Bounds on the spin states of two spin-1/2 ions joined by a ligand at 150°

The cluster has four orbitals and six electrons, with model parameters in eV:
- ions A and B: orbital d₁ at ε = −3; U = 8
- ligand L: orbitals x and y at ε = −8; U = 4, J = 0.8
Each atom has Σ εᵢnᵢ + U Σ nᵢ↑nᵢ↓, plus Kanamori's (U − 5J/2)nᵢnⱼ − 2J Sᵢ·Sⱼ + J(c†ᵢ↑c†ᵢ↓cⱼ↓cⱼ↑ + h.c.) for each pair of its orbitals. The hopping −t Σσ (c†ᵢσ cⱼσ + h.c.) has t = 0.97 for A(d₁)–L(x); t = −0.97 for B(d₁)–L(x); t = 0.26 for A(d₁)–L(y) and B(d₁)–L(y).

E(S) is this finite model's lowest energy with total spin S, measured from −22 eV, the rounded minimum without hopping. Which spin is lowest, and how much of the Hilbert space does a proof need?

Bounds are rounded outwards (lower ones down, upper ones up, after a tiny safety margin that can shift even round values). Differences and percentages come from the printed numbers.

Write n(s) for an atom with n electrons and spin s. The atomic multiplets used below are
- A and B: 0(0) at 0; 1(1/2) at −3; 2(0) at 2
- L: 2(1) at −14.4; 2(0) at −12.8 and −11.2; 3(1/2) at −16; 4(0) at −16

Sort the states of spin S into classes by the multiplet on each atom, merging classes that differ by a symmetry of the bond pattern. If a state's parts have lengths xₖ, then ⟨H⟩ ≥ Σ fₖxₖ² − 2Σ τₖₗxₖxₗ, where fₖ is class k's atomic energy and τₖₗ, for l < k, is the norm of the hopping between two classes. So this comparison matrix's lowest eigenvalue bounds E(S) from below. The matrix has five classes for S = 0 and three classes for S = 1.

class | A L B | f | τ to earlier rows, S = 0 | τ to earlier rows, S = 1 | x² at the bound, S = 0 | true weight
1 | 1(1/2) 4(0) 1(1/2) | 0 | – | – | 0.918 | 0.922
2 | 2(0) 3(1/2) 1(1/2) | 5 | 1.42 to 1 | 1.42 to 1 | 0.078 | 0.075
3 | 2(0) 4(0) 0(0) | 8 | 1.42 to 2 | no such state | 0.002 | 0.002
4 | 2(0) 2(1) 2(0) | 11.6 | no such state | 1.42 to 2 | – | –
5 | 2(0) 2(0) 2(0) | 13.2 | 1.42 to 2 | no such state | 0.0008 | 0.0008
6 | 2(0) 2(0) 2(0) | 14.8 | 1.42 to 2 | no such state | 0.0007 | 0.0005

With their entries unrounded, the matrices' lowest eigenvalues are at least −0.4124 and −0.3866. Next, keep all states below a cut in f. Alone they give an upper bound. Keeping their coupling to the rest, whose own block is replaced by floors from its comparison matrix, gives a lower bound. For S = 0 the cuts keep 1, 5 and 7 of 10 states. The last row is a verified diagonalization, and the others took 0.05 s in all.

method | E(0) | E(1)
classes by charge alone | ≥ −0.412 | ≥ −0.387
classes by multiplet | ≥ −0.413 | ≥ −0.387
cut at 1 eV | [−0.413, 0.001] | [−0.387, 0.001]
cut at 6 eV | [−0.406, −0.375] | [−0.379, −0.375]
cut at 10 eV | [−0.406, −0.387] | [−0.379, −0.375]
all states | [−0.4056, −0.4055] | [−0.3781, −0.3780]

For S = 0 the multiplet bound misses the last row's upper end by 0.0069 eV, or 1.7% of |E(0)|, which measures the gain from hopping. Making the true state's couplings between classes all negative changes nothing, so the slack comes from its parts not attaining the norms and floors. Finer classes needn't help: for S = 0, splitting the charge classes by multiplet lowers the bound. The ground state is a singlet, and the triplet is 27.4 to 27.6 meV higher. Given its upper bound, the rows down to classes by charge alone already exclude the other spin shown.

With every hopping scaled, the bound by multiplet and a numerical eigenvector give these brackets.

factor | E(0) | E(1) | width/|E(0)|
0.25 | [−0.02526, −0.02522] | [−0.02515, −0.02510] | 0.16%
0.5 | [−0.10151, −0.10103] | [−0.09973, −0.09910] | 0.48%
1.5 | [−0.941, −0.912] | [−0.831, −0.796] | 3.2%
2 | [−1.677, −1.609] | [−1.397, −1.313] | 4.2%